Delsarte–Yudin bounds for 14 particles on the sphere S⁴ with the double-Gaussian potential exp(−0.6r²) − 0.25 exp(−0.15r²)

N = 14 classical particles lie on the unit sphere in ℝ⁵, and r is the chord between two. The energy E sums exp(−0.6r²) − 0.25 exp(−0.15r²) over all 91 pairs, and E₀ is its minimum. Particles may coincide.

Bounds, including those on the energy's second difference in N, are rounded outwards (lower ones down, upper ones up). Gaps and the slack on the trial come from the printed bounds.

Write exp(−0.6r²) − 0.25 exp(−0.15r²) as f(t), with t = x·y = 1 − r²/2. The zonal polynomials of S⁴ are P₁ = t, P₂ = (5t² − 1)/4, P₃ = (7t³ − 3t)/4, P₄ = (21t⁴ − 14t² + 1)/8, P₅ = (33t⁵ − 30t³ + 5t)/8, … By the addition theorem, each structure factor S_k = 1 + (1/7) Σ_pairs P_k(t) is a sum of squares. For h = Σ c_k P_k,
E = 98 c₀ − 7 h(1) + Σ_pairs (f − h) + 7 Σ_(k≥1) c_k S_k,
so E₀ ≥ 98 c₀ − 7 h(1) if h ≤ f and c₁, c₂, … ≥ 0. Numerically f = 0.160 + 0.344 P₁ + 0.181 P₂ + 0.0524 P₃ + 0.0105 P₄ + 0.00159 P₅ + 0.000194 P₆ + (1.99×10⁻⁵) P₇ + (1.75×10⁻⁶) P₈ + … No coefficient with 1 ≤ k ≤ 20 is below −10⁻⁵.

Linear programs find h, and interval arithmetic proves h ≤ f. The dual optimum (uncertified) gives a particle w partners at each contact point t, and its first negative S_k shows the least degree worth trying next.
degree | t (w) with w ≥ 0.01 | f(t) | lower bound | next S_k ≤ −0.002 (k ≤ 20) | seconds
1 | −0.077 (13) | 0.094 | 8.52 | S₂ = −2.2 | 0.06
2 | −1 (1.8), 0.067 (11.3) | −0.046, 0.137 | 10.245 | S₃ = −1.3 | 0.08
3 | −0.653 (3.7), 0.153 (9.3) | −0.015, 0.168 | 10.5466 | – | 0.06

The best of 300 descents has, numerically, the same distances around every particle. Its pairs lie at t = −0.808 (×14), −0.258 (×14), −0.207 (×7), 0.081 (×14), 0.093 (×14), 0.141 (×14), 0.354 (×14), where f = −0.03108, 0.04962, 0.06099, 0.1423, 0.1462, 0.1635, 0.2545 (at the unrounded t). Its S_k start 0, 0.00066, 0, 1.8, 1.3, 0.62, 1.2, 0.74. Its verified energy gives 10.5466 ≤ E₀ ≤ 10.5779. Random positions average 14.558, so the correlation energy (the amount that the upper bound saves) is 3.980. Relative to the correlation energy, the gap is 52% at degree 1, 8.4% at 2 and 0.79% at 3.

A short certificate is exactly
h = 0.15736 + 0.3358 P₁ + 0.1664 P₂ + 0.0371 P₃,
with h ≤ f proved on 9 subintervals. It has h(1) = 0.69666 against f(1) = 0.75, so E₀ ≥ 10.5446. Its slack on the trial is 0.0333. From unrounded values, S₂ supplies 2.3% of that. The table shares out the rest, assigning the trial's pairs to the nearest local minimum of f − h.
t | P₁, P₂, P₃ | f | h | pairs | share of slack
−0.654 | −0.654, 0.285, 0.001 | −0.01480 | −0.01485 | 28 | 41.1%
0.156 | 0.156, −0.22, −0.11 | 0.16912 | 0.16911 | 63 | 56.6%

The same h gives E₀ ≥ 0.07868N² − 0.34833N for every N.
N | lower | upper
12 | 7.1499 | 7.1835
13 | 8.7686 | 8.7968
14 | 10.5446 | 10.5779
15 | 12.4780 | 12.5056
16 | 14.56880 | 14.57532
With the best bounds for 14, this puts E₀(15) − 2E₀(14) + E₀(13) between 0.09 and 0.21.